An exciton in a square quantum well

An electron and a hole with m_h/m_e = 1.5 lie between hard walls at z = 0 and 0.75. With p their relative momentum in the plane and r their distance, H = ½p² − 0.3∂²/∂z_e² − 0.2∂²/∂z_h² − 1/r, in effective atomic units. In the continuum, enclose E, the third level with L_z = 0 that is even about the midplane, measured from (8/9)π².

Bounds are rounded outwards (lower ones down, upper ones up), with the costs Δ rounded down, and θ and the lowest K up. Percentages come from the printed bounds, and the one after “at most” is rounded up.

With ρ the distance in the plane, 1/r ≤ 1/ρ gives the two-dimensional level n = 5/2, E ≥ −2/25.

Subband n is sin(nπz/0.75). The next six pairs of electron and hole subbands of even parity, (2, 2), (1, 3), (3, 1), (2, 4), (3, 3) and (1, 5), cost 3, 16/5, 24/5, 39/5, 8 and 48/5 times (8/9)π² more than the lowest, or at least Δ = 26.3, 28, 42.1, 68.4, 70.1 and 84.2. Hydrogen's ground state gives ⟨1/r⟩ ≤ √(2⟨K⟩) for the whole kinetic energy K. The ratio of that bound to K's excess over the threshold falls as K grows. So in the higher subbands it is greatest at their lowest K, about 35.1, where it's √70.2/26.3 ≤ θ = 0.32. So 0.68Δ is left after the attraction. Let V(ρ) be the elements of 1/r from the lowest subband, with V₁ the diagonal one. Keeping that subband alone, the planar well of depth V₁ bounds E from above. Completing a square with each higher subband's remaining cost gives the deeper well W = V₁ + ΣV²/(0.68Δ), which bounds it from below. The table shows three of the V. Its W sums five, unrounded, and charges the rest of the variance to the sixth Δ.
ρ | 1/ρ | V₁ | V to (2, 2) | V to (1, 3) | V to (3, 1) | variance of 1/r | W | 1/ρ + 0.0001
0.03 | 33.3 | 10.7 | 4.3 | −2.2 | −2.2 | 73 | 13.0 | 33.3
0.06 | 16.7 | 8.03 | 2.6 | −1.4 | −1.4 | 20 | 8.76 | 16.7
0.1 | 10.0 | 6.19 | 1.6 | −0.87 | −0.87 | 5.9 | 6.43 | 10.0
0.3 | 3.33 | 2.92 | 0.31 | −0.17 | −0.17 | 0.16 | 2.92 | 3.33
0.6 | 1.67 | 1.59 | 0.064 | −0.037 | −0.037 | 0.0069 | 1.60 | 1.67
1 | 1.00 | 0.983 | 0.016 | −0.0095 | −0.0095 | 4.5e-4 | 0.983 | 1.00
3 | 0.333 | 0.333 | 6.7e-4 | −3.9e-4 | −3.9e-4 | 7.7e-7 | 0.333 | 0.333
6 | 0.167 | 0.167 | 8.4e-5 | −4.9e-5 | −4.9e-5 | 1.2e-8 | 0.167 | 0.167
10 | 0.100 | 0.100 | 1.8e-5 | −1.1e-5 | −1.1e-5 | 5.7e-10 | 0.100 | 0.100
30 | 0.0333 | 0.0333 | 6.8e-7 | −4.0e-7 | −4.0e-7 | 7.9e-13 | 0.0333 | 0.0334
The last column is proved to exceed W, so E ≥ −0.0001 − 1²/(2·2.5²) ≥ −0.0801, which gains nothing. The mean squared separation along z is 0.5625·(1/6 − 1/π²) ≈ 0.0368, so far out V₁ ≈ 1/ρ − 0.0184/ρ³.

Fine staircases put V₁'s level between −0.071340 and −0.071248, so E ≤ −0.071248. All the V² add up to the variance of 1/r in the lowest subband, so W's sum can stop after a few terms, with the remainder charged to the next Δ:
terms | next Δ | lower | gap/binding | seconds
0 | 26.3 | −0.072289 | 1.5% | 0.7
1 | 28 | −0.072245 | 1.4% | 0.7
2 | 42.1 | −0.072042 | 1.1% | 0.7
3 | 68.4 | −0.071907 | 0.92% | 0.7
5 | 84.2 | −0.071876 | 0.88% | 0.7
So one subband misses at most 0.89% of the binding energy, which is taken at the upper bound. The staircases' own error is 15% of the last gap.

The one-subband state has ⟨ρ⟩ ≈ 10.6 and ⟨V₁⟩ ≈ 0.137, and ⟨V²⟩/Δ is 0.0043/26.3 ≈ 1.6e-4 for (2, 2), 0.0012/28 ≈ 4.3e-5 for (1, 3), 0.0012/42.1 ≈ 2.9e-5 for (3, 1), 4.5e-4/68.4 ≈ 6.6e-6 for (2, 4) and 0.0018/70.1 ≈ 2.6e-5 for (3, 3) (uncertified).

Scaling the width, with each E measured from its own subband:
width | θ | lower | upper | gap/binding
0.225 | 0.096 | −0.0762153 | −0.0761203 | 0.12%
0.45 | 0.2 | −0.073927 | −0.073673 | 0.34%
0.6 | 0.26 | −0.072790 | −0.072377 | 0.57%
0.75 | 0.32 | −0.071876 | −0.071248 | 0.88%
0.9 | 0.39 | −0.071175 | −0.070245 | 1.3%